Ground state of 34 particles with the Riesz repulsion 1/r² in a hard-walled disc

34 identical classical particles are confined to the disc ρ ≤ 1 in 2 dimensions. Each of the 561 pairs adds v = 1/r², with r the straight-line distance. Enclose the lowest energy E₀ over all configurations.

Bounds are rounded outwards (lower ones down, upper ones up). Gaps come from the printed bounds.

The tangent in r² at r = 1.44 gives v ≥ 0.9645 − 0.23257r² (rounded outwards). All points lie in a ball of squared radius 1, so Σ_pairs r² ≤ 1156, and E₀ ≥ 272. A regular 34-gon at ρ = 1 has the distances 0.185, 0.367, 0.547, 0.722, 0.891, 1.053, 1.205, 1.347, 1.478, 1.596, 1.7, 1.79, 1.865, 1.924, 1.966, 1.991, 2. Unrounded, they give v = 29.37, 7.404, 3.338, 1.916, 1.258, 0.9021, 0.6884, 0.5508, 0.4578, 0.3926, 0.3458, 0.3120, 0.2875, 0.2702, 0.2587, 0.2521, 0.2500, so E₀ ≤ 1637.

The best of 600 numerical descents (one mirror line), with its particles grouped by ρ, and with distances and energies from the unrounded positions:
particles | ρ | azimuths φ (°) | nearest r | Σv within
3 | 0.236 | 43 163 283 | 0.4 to 0.41 | 17.90
10 | 0.59 to 0.64 | 19 55 91 127 163 199 235 271 307 343 | 0.37 to 0.38 | 107.56
21 | 1 | 0 17 34 52 69 86 103 120 137 154 172 189 206 223 240 257 275 292 309 326 343 | 0.297 | 385.04
Pairs between rows add 90.92 (1 with 2), 66.72 (1 with 3), 340.70 (2 with 3). The total, verified and rounded up, gives E₀ ≤ 1008.9.

Let K(x, x′) = Σ_m K_m(ρ, ρ′) cos m(φ − φ′). If each K_m is a positive semidefinite form in a few functions of ρ, then Σ_ij K, with i = j included, is a sum of squares. Subtracting it and sharing the one-body terms among the pairs gives E₀ ≥ 561 min [v − 2K(x, x′) + W(x) + W(x′)] with W = −K(x, x)/33. With functions adapted to the trial configuration above, a semidefinite program picks K at sampled positions, and the minimum is then bounded rigorously on small cells that cover all positions. Its dual, the relaxed optimum, is a pair distribution that no configuration need have. The table gives its (uncertified) particle count and mean ρ in zones cut midway between the rows above. Gaps are relative to 34a|v′(a)| = 766, with a = 0.298 the median nearest distance.
functions for m = 0, 1, … | relaxed optimum | lower bound | gap | seconds
4 2 2 2 1 1 | 2.42 at 0.29, 1.44 at 0.5, 30.14 at 1 | 696 | 41% | 5.9
5 3 3 2 2 2 1 1 1 1 | 1.02 at 0.18, 7.55 at 0.51, 25.43 at 1 | 883 | 16% | 7.5
7 5 5 4 4 3 3 2 2 2 1 1 1 1 | 2.77 at 0.24, 8.75 at 0.6, 22.48 at 1 | 981.8 | 3.5% | 8.4
9 7 7 6 6 6 5 5 4 4 3 3 3 2 2 2 1 1 1 1 1 | 3.35 at 0.25, 9.66 at 0.62, 20.99 at 1 | 1007.2 | 0.22% | 22
11 9 9 8 8 8 7 7 6 6 5 5 4 4 4 3 3 3 2 2 2 1 1 1 1 1 1 | 3.32 at 0.25, 9.7 at 0.62, 20.98 at 1 | 1007.4 | 0.20% | 32

A harmonic costs nothing on a thin ring where its own sum vanishes. On the trial's largest row, the unrounded angles give Σ_ij cos m(φ − φ′) = 0.0002, 1×10⁻⁸, 0.01, 5×10⁻⁶, 1×10⁻⁷, 2×10⁻⁵, 0.002, 9×10⁻⁵, 3×10⁻⁶, 0.01, 0.01, 1×10⁻⁵, 0.0002, 0.01 for m = 1 to 14. Most of the best kernel's gap of 1.5 is lost in passing from sampled positions to whole cells.

The number n of particles with ρ < 0.40625 is 3 in the trial and 3.32 in the best kernel's relaxed optimum. Once n is fixed, pairs with two, one or no particles there can have separate minima. For n = 3 a new kernel gives 3 × 1.2153 + 93 × 1.7851 + 465 × 1.8024 ≥ 1007.7. One more kernel is made for n = 0 to 2 together and one for n = 4 to 34 together (108 s in all), and each n takes the best bound from any kernel, the earlier ones included:
n | E, at least
0 | 1014.2
1 | 1013.1
2 | 1010.7
3 | 1007.7
4 | 1008.1
5 | 1010.6
6 to 34 | 1013.1
Bounds above 1008.9 rule out all but n = 3 and 4 for a ground state. In all, 1007.7 ≤ E₀ ≤ 1008.9, a gap of 0.16% against the tangent's 96%.